A donor in a parabolic well

The confinement has ω_z = 0.25. In effective atomic units and without spin, H = ½p² + 0.03125z² − 1/r. Enclose E, the second level with L_z = m = 0 and even parity under z → −z, in the 3D continuum.

Bounds, including intermediate ones, are rounded outwards (lower ones down, upper ones up). Gaps and percentages come from the printed numbers.

Expanded, H = H₀ − 1/r with H₀ = ½p² + 0.03125z². Its spectrum in the sector starts at E₀ = 0.5·0.25 = 0.125.

Dropping the harmonic terms leaves the Coulomb level n = 2, so E ≥ −1/8. Giving 0.43p² to the attraction puts its level n = 2 at −0.125/0.86. Then H₀ − 0.43p² starts at 0.125·√0.14 ≥ 0.0467. Together, E ≥ −0.0987.

To prove E ≥ ε, show that H − ε has at most one negative eigenvalue. For a share t of the kinetic energy, write H − ε = [t(p² + λ²)/2 − 1/r] + W. The bracket is diagonal in the Sturmians, which are Coulomb functions with the common exponent λ and ⟨1/r⟩ = 1. Its entries are tλn − 1, with n = radial nodes + ℓ + 1, so only the first few are negative. If W ≥ 0, then W ≥ WP(PWP)⁻¹PW for any projector P (Aronszajn), and with P on a few Sturmians that leaves a finite matrix. For one function φ, with w = ⟨s, Wφ⟩ on each Sturmian s, the determinant changes sign, so that one negative eigenvalue is lifted, if ⟨φ, Wφ⟩ + Σw²/(tλn − 1) < 0. Sturmians left out of a table have w = 0.

Take t = 0.77, λ = 0.6 and ε = −0.079. Then H₀ − 0.385p² starts at 0.125·√0.23 ≥ 0.059947. That is at least ε + tλ²/2 = 0.0596, so W ≥ 0. For the single Sturmian φ with nℓ = 2s,
  Wφ = [0.276/r − 0.101 + 0.03125z²]φ.
The table has each operator's element between s and φ at λ = 1. By scaling, w is their sum with the weights −0.101/0.6 ≈ −0.16833 and 0.03125/0.6³ ≈ 0.14468, plus 0.276 for s = φ.
s (nℓ) | overlap | z² | w | tλn − 1 | w²/(tλn − 1)
1s | −√2/2 | −3√2/2 | −0.1879 | −0.538 | −0.06563
2s | 2 | 7 | 0.9521 | −0.076 | −11.93
3s | −√6/2 | −4√6 | −1.211 | 0.386 | 3.799
3d | 0 | −5√3 | −1.253 | 0.386 | 4.067
4s | 0 | 9√2/2 | 0.9207 | 0.848 | 0.9996
4d | 0 | 6√2 | 1.228 | 0.848 | 1.778
5s | 0 | −√10/2 | −0.2288 | 1.31 | 0.03996
5d | 0 | −√7 | −0.3828 | 1.31 | 0.1119
The last column and ⟨φ, Wφ⟩ = 0.9521 add up to −0.25 < 0. That lifts one of the two negative eigenvalues, so E ≥ −0.079.

A mixture φ = Σ c·s does better, at t = 0.5, λ = 0.7 and ε = −0.039. Then H₀ − 0.25p² starts at 0.125·√0.5 ≥ 0.088388. That covers ε + tλ²/2 = 0.0835. With ⟨X⟩ for ⟨s, Xφ⟩ at λ = 0.7,
  w = ⟨s, Wφ⟩ = 0.35·n·c − 0.206⟨1⟩ + 0.03125⟨z²⟩.
s (nℓ) | c | ⟨1⟩ | ⟨z²⟩ | w | tλn − 1 | w²/(tλn − 1)
1s | 20 | 11.399 | −20.355 | 4.0157 | −0.65 | −24.809
2s | 17 | 26.619 | 118.94 | 10.133 | −0.3 | −342.26
3s | 1 | −25.45809 | −193.8714 | 0.23589 | 0.05 | 1.11
3d | 3 | 12.857 | −52.747 | −1.1469 | 0.05 | 26.308
4s | 0 | −2.4744 | 100.87 | 3.6619 | 0.4 | 33.524
4d | 0 | −5.2489 | 50.833 | 2.6698 | 0.4 | 17.820
5s | 0 | 0 | 14.7063 | 0.45957 | 0.75 | 0.282
5d | 0 | 0 | 51.521 | 1.6100 | 0.75 | 3.4561
5g | 0 | 0 | 153.64 | 4.8013 | 0.75 | 30.737
6s | 0 | 0 | −19.054 | −0.59544 | 1.1 | 0.322
6d | 0 | 0 | −41.140 | −1.2856 | 1.1 | 1.50
6g | 0 | 0 | −48.585 | −1.5183 | 1.1 | 2.10
Here Σ cw = 249.4 and the last column sums to −249.9. Their total is negative, so E ≥ −0.039.

Now P takes all Sturmians with n ≤ N. The upper bound is Rayleigh–Ritz's in the same shells, with its own λ, and both are checked in interval arithmetic.
N | functions | λ | t | lower | upper | gap/binding | seconds, given λ
2 | 2 | 0.8 | 0.44 | −0.048 | 0.13 | 1.3 | 0.007
3 | 4 | 0.65 | 0.56 | −0.036 | 0.021 | 0.40 | 0.008
5 | 9 | 0.8 | 0.38 | −0.0244 | −0.0090 | 0.11 | 0.008
7 | 16 | 1 | 0.254 | −0.0195 | −0.0147 | 0.034 | 0.01
10 | 30 | 1 | 0.25 | −0.01751 | −0.01637 | 0.0080 | 0.01
14 | 56 | 1 | 0.25 | −0.016937 | −0.016811 | 8.9e-4 | 0.01
20 | 110 | 1.2 | 0.18 | −0.0168515 | −0.01684734 | 2.9e-5 | 0.02
28 | 210 | 1.5 | 0.119 | −0.016848250 | −0.016848191 | 4.2e-7 | 0.1
The binding energy obeys 0.141848191 ≤ E₀ − E ≤ 0.141848250, and relative gaps use its lower end. The earlier lower bounds fall short of the best upper one by 76% (free atom), 58% (shared kinetic energy), 44% (one-function projection) and 16% (mixture). For a host like CdTe (mass 0.1, permittivity 10) the energy unit is 27.2 meV, so this level lies about 3.86 meV below E₀.

Keeping only the lowest angular momenta, at N = 20 and the same λ, with t searched afresh:
max ℓ | its weight in ψ at N = 28 (uncertified) | lower | upper
0 | 0.6648 | −0.080 | 0.10
2 | 0.2721 | −0.033 | 0.010
4 | 0.0512 | −0.0230 | −0.0102
6 | 0.0095 | −0.0191 | −0.0150
8 | 0.0019 | −0.01765 | −0.01637

The best Ritz function's moments (uncertified) are ⟨1/r⟩ ≈ 0.272, ⟨x² + y²⟩ ≈ 32.2 and ⟨z²⟩ ≈ 1.91.

Other levels, bounded the same way:
sector | level | lower | upper | level − E ≥ | ≤
m = 0, odd in z | 1 | 0.09034 | 0.09037 | 0.10718 | 0.10722
m = 1, even in z | 1 | −0.04604 | −0.04603 | −0.02920 | −0.02918
m = 1, odd in z | 1 | 0.24213 | 0.24214 | 0.25897 | 0.25899
m = 0, even in z | 1 | −0.47290 | −0.47288 | −0.45606 | −0.45603

Varying a factor on the confining frequencies:
factor | E₀ | binding at least | at most
0.3 | 0.0375 | 0.13811 | 0.13812
0.7 | 0.0875 | 0.14017 | 0.14018
1 | 0.125 | 0.14184 | 0.14185
1.4 | 0.175 | 0.14412 | 0.14413